An image state above a polarizable sheet in a pressing field

A sheet with screening length r₀ = 400 gives v = 0.25/z − 0.25∫₀^∞ e^(−t) dt/(z + 200t). In atomic units H = −½ d²/dz² + V on the continuum z > 0, with a hard wall at 0 and V = −v + 0.001z. Enclose E, the lowest level.

Bounds are rounded outwards (lower ones down, upper ones up), and coefficients so as to raise the parabola. Gaps and percentages come from the printed numbers.

Near 0, v ≈ 0.25/z − 0.00125 ln(112.3/z), and far out v ≈ 50/z² − 20000/z³. Since V ≥ −0.25/z, the Coulomb level with no nodes, n = 1, gives E ≥ −0.25²/(2·1²) = −1/32. V is concave in z², so it lies below the parabola −0.04284 + 0.0003659z² that touches at z = 7.4. Its frequency is ω = √0.0007318, so E ≤ −0.04284 + 1.5ω ≤ −0.00226.

The positive function ψ = z (z + 320)^(310.4) exp(−1.22z) has
  Hψ/ψ = V − 0.7442 + 0.25/z + 379.658/(z + 320) − 48018.88/(z + 320)².
Interval arithmetic shows that this exceeds −0.0218 everywhere, so by Barta's theorem E does too.
Some values, each from the unrounded v:
z | z·v | V | parabola | Hψ/ψ
0.2 | 0.248 | −1.24 | −0.0428 | −0.0187
0.6 | 0.246 | −0.410 | −0.0427 | −0.0200
1 | 0.244 | −0.243 | −0.0425 | −0.0205
3 | 0.236 | −0.0757 | −0.0395 | −0.0214
4 | 0.233 | −0.0542 | −0.0370 | −0.0216
6 | 0.227 | −0.0319 | −0.0297 | −0.0216
8 | 0.222 | −0.0198 | −0.0194 | −0.0216
10 | 0.218 | −0.0118 | −0.00625 | −0.0214
30 | 0.186 | 0.0238 | 0.286 | −0.0193

Temple's E ≥ ⟨H⟩ − variance/(ρ − ⟨H⟩) needs a floor ρ under all but one level. Counting nodes in a staircase below V gives ρ = 0.0128. The trial φ = z (1 + 0.06z)exp(−0.31z) has Hφ = z (−0.02585 − 0.002883z)exp(−0.31z) + (V + 0.25/z)φ, so ⟨H⟩ ≈ 0.034937 − 0.061971 + 0.005606 = −0.021428, the first term being kinetic, with variance 5.99e-7. Subtracting 5.99e-7/0.0342 gives E ≥ −0.02145.

Lehmann's and Ritz's bounds from z (1 + (α − 0.25)z)exp(−αz), with a geometric sequence of α chosen afresh in each row. The moments (uncertified) are Ritz's, and the variance is that of the mixture with the highest Temple bound. Gaps are relative to the last ⟨v⟩.
functions | first α | ratio | ⟨z⟩ | ⟨v⟩ | variance | lower | upper | gap/⟨v⟩ | seconds, given the α
1 | 0.31 | – | 5.61 | 0.0620 | 6.0e-7 | −0.021446 | −0.021428 | 2.9e-4 | 0.01
2 | 0.33 | 1.3 | 5.54 | 0.0624 | 7.3e-8 | −0.0214401 | −0.0214385 | 2.6e-5 | 0.02
3 | 0.24 | 1.3 | 5.52 | 0.0624 | 5.3e-9 | −0.021440008 | −0.021439908 | 1.6e-6 | 0.02
5 | 0.3 | 1.2 | 5.52 | 0.0624 | 2.3e-9 | −0.021439941 | −0.021439919 | 3.5e-7 | 0.02

So −0.021439941 ≤ E ≤ −0.021439919. Half of the variance comes from z < 13 with one function, and from z < 17 with 5. Relative to ⟨v⟩, the earlier lower bounds fall short of the best upper one by 16% (Coulomb) and 0.58% (Barta).

Varying the pressing field:
the pressing field | parabola | lower | upper
0.00035 | −0.00742 | −0.025137 | −0.025136
0.0007 | −0.00457 | −0.023119 | −0.023118
0.001 | −0.00226 | −0.021440 | −0.021439
0.0014 | 0.00068 | −0.019264 | −0.019263
0.0028 | 0.01007 | −0.012074 | −0.012073